Temple's bound for an excited level of He₂H₃⁶⁺ as a piece of the simple cubic lattice

Nuclei 1–5, of charges 1, 1, 2, 1, 2, are fixed at (0,1,0), (1,0,0), (1,1,0), (1,1,1) and (1,1,2), in units of 1.2. An electron in ℝ³, at distances r₁, …, r₅ from them, has H = −½Δ − 1/r₁ − 1/r₂ − 2/r₃ − 1/r₄ − 2/r₅ in atomic units. We enclose the lowest level E that transforms like x−y under Cs, about the centroid, from a trial function's mean ⟨H⟩ and variance σ².

Bounds are rounded outwards (lower ones down, upper ones up), and gaps come from the printed numbers. Each basis's ⟨H⟩ and Eckart's numerator are rounded up, and ρ and Eckart's denominator down.

The point group Cs makes the sites within {1,2} equivalent. The distances, which the sums use unrounded, are
site | to 1 | to 2 | to 3 | to 4 | to 5 | others' charge/distance, summed
1 | 0 | 1.70 | 1.2 | 1.70 | 2.68 | 3.59
3 | 1.2 | 1.2 | 0 | 1.2 | 2.4 | 3.33
4 | 1.70 | 1.70 | 1.2 | 0 | 1.2 | 4.51
5 | 2.68 | 2.68 | 2.4 | 1.2 | 0 | 2.41

All trial functions below have E's symmetry. If ρ is at most the next level of that symmetry, then ⟨(H−E)(H−ρ)⟩ ≥ 0, so E ≥ ⟨H⟩ − σ²/(ρ − ⟨H⟩) once ⟨H⟩ < ρ. Birman–Schwinger with N Sturmian shells on each of the 5 sites and a bounded tail certifies these floors under the first three such levels:
N | lowest | second | third | time
2 | −4.62 | −3.68 | −3.52 | 40 ms
4 | −3.52 | −2.60 | −2.21 | 40 ms
6 | −3.42 | −2.50 | −2.12 | 0.1 s
8 | −3.41 | −2.49 | −2.11 | 0.3 s
11 | −3.397 | −2.478 | −2.098 | 2.8 s
So take ρ = −2.48.

As a first trial function u, add up
4e^(−0.3rᵢ²) + 10e^(−1.5rᵢ²) + 2e^(−10rᵢ²) for i = 1, and its negative for i = 2.
With T = −½Δ and V = T − H, normalized u has ⟨T⟩ = 1.635, ⟨V⟩ = 4.738, ‖Tu‖² = 5.364, 2⟨Tu,Vu⟩ = 20.681 and ⟨V²⟩ = 25.939. So ⟨H⟩ is in [−3.104, −3.103] and σ² = ‖Hu‖² − ⟨H⟩² ≈ 5.364 − 20.681 + 25.939 − 9.629, from unrounded integrals, is at most 0.994, which gives E ≥ −3.104 − 0.994/0.623 ≥ −4.70.

Now give each site Gaussians with exponents 0.03×2.5ʲ, j = 0–32 for s, 0–16 for p, 0–7 for d and 2–5 for f, and keep their combinations of that symmetry; the interval integrals take 23 s. Temple uses the Ritz vector, and Lehmann's bound is Temple's maximized over the basis, which grows in j or in angular momentum, whichever gives the smaller σ². The split is the percentage of σ² within 0.06 of a site, from 0.06 to 0.6, and beyond 0.6 (uncertified).
basis | size | ⟨H⟩ | σ² ≤ | split | Temple | Lehmann | its gap/(−E)
s, j≤4 | 5 | −3.106 | 1.20 | 25/47/28 | −5.03 | −4.75 | 48%
sp, j≤4 | 35 | −3.363 | 0.675 | 32/56/12 | −4.13 | −3.64 | 8.2%
sp, j≤7 | 56 | −3.3895 | 0.277 | 77/16/7 | −3.695 | −3.481 | 2.7%
sp, j≤11 | 84 | −3.3901 | 0.0724 | 61/12/27 | −3.470 | −3.447 | 1.7%
sp, j≤16 | 119 | −3.3901 | 0.0325 | 15/26/59 | −3.426 | −3.423 | 0.97%
spd, j≤16 | 207 | −3.39401 | 0.00547 | 83/5/12 | −3.4000 | −3.3990 | 0.15%
spd, j≤21 | 212 | −3.39401 | 0.00142 | 34/18/48 | −3.3956 | −3.3954 | 0.041%
spdf, j≤21 | 276 | −3.394065 | 0.000520 | 89/4/7 | −3.39464 | −3.39460 | 0.016%
spdf, j≤26 | 281 | −3.394065 | 0.000108 | 46/18/36 | −3.39419 | −3.39418 | 0.0034%
spdf, j≤32 | 287 | −3.3940656 | 6.30×10⁻⁵ | 8/31/61 | −3.394135 | −3.394124 | 0.0017%
In the last row Temple's bound is 6.30×10⁻⁵/0.914 ≈ 6.9×10⁻⁵ under ⟨H⟩, and beats the Sturmian floor −3.397.

Raising the top exponent from 6.8×10⁶ to 6.7×10⁸ divides σ² by 4.8 and lifts Temple's bound by 0.00045, while the unrounded ⟨H⟩ moves by less than 10⁻⁹. In the row sp, j≤7, Lehmann's vector cuts Temple's error, measured from −3.3940656, 3.5-fold although only 43% of it is the wanted state; 57% is the last row's second Ritz state, at −2.48.

Leaving out some of the 287 functions moves the two unrounded bounds as follows:
left out | ⟨H⟩ rises by | Lehmann falls by
j>11 | 2.3×10⁻⁶ | 0.010
exponents up to 0.075 | 6.5×10⁻⁷ | 4.0×10⁻⁶
p | 0.0059 | 0.080
d | 0.0019 | 0.011
f | 5.5×10⁻⁵ | 0.00074
those on {1,2} | 0.025 | 0.030
those on {3} | 0.0028 | 0.030
those on {4} | 0.00077 | 0.0032
those on {5} | 0.00019 | 0.00030

The second level's floor from N = 2, −3.68, is under E itself and can't serve as ρ. With ρ = −2.6 from N = 4, Temple's last gap would be 7.9×10⁻⁵ in place of 6.9×10⁻⁵. Lehmann's method with two levels under ρ = −2.1 gives E ≥ −3.394107. Its floor for the second level of this symmetry, with the second Ritz value, puts that level in [−2.47534, −2.47512], which is [0.91872, 0.91899] above E. By Eckart's inequality, at most (⟨H⟩ − E)/(ρ − E) ≤ 4.2×10⁻⁵/0.914 ≤ 4.6×10⁻⁵ of the last Ritz vector's squared norm lies outside the true state. Altogether −3.394107 ≤ E ≤ −3.3940656.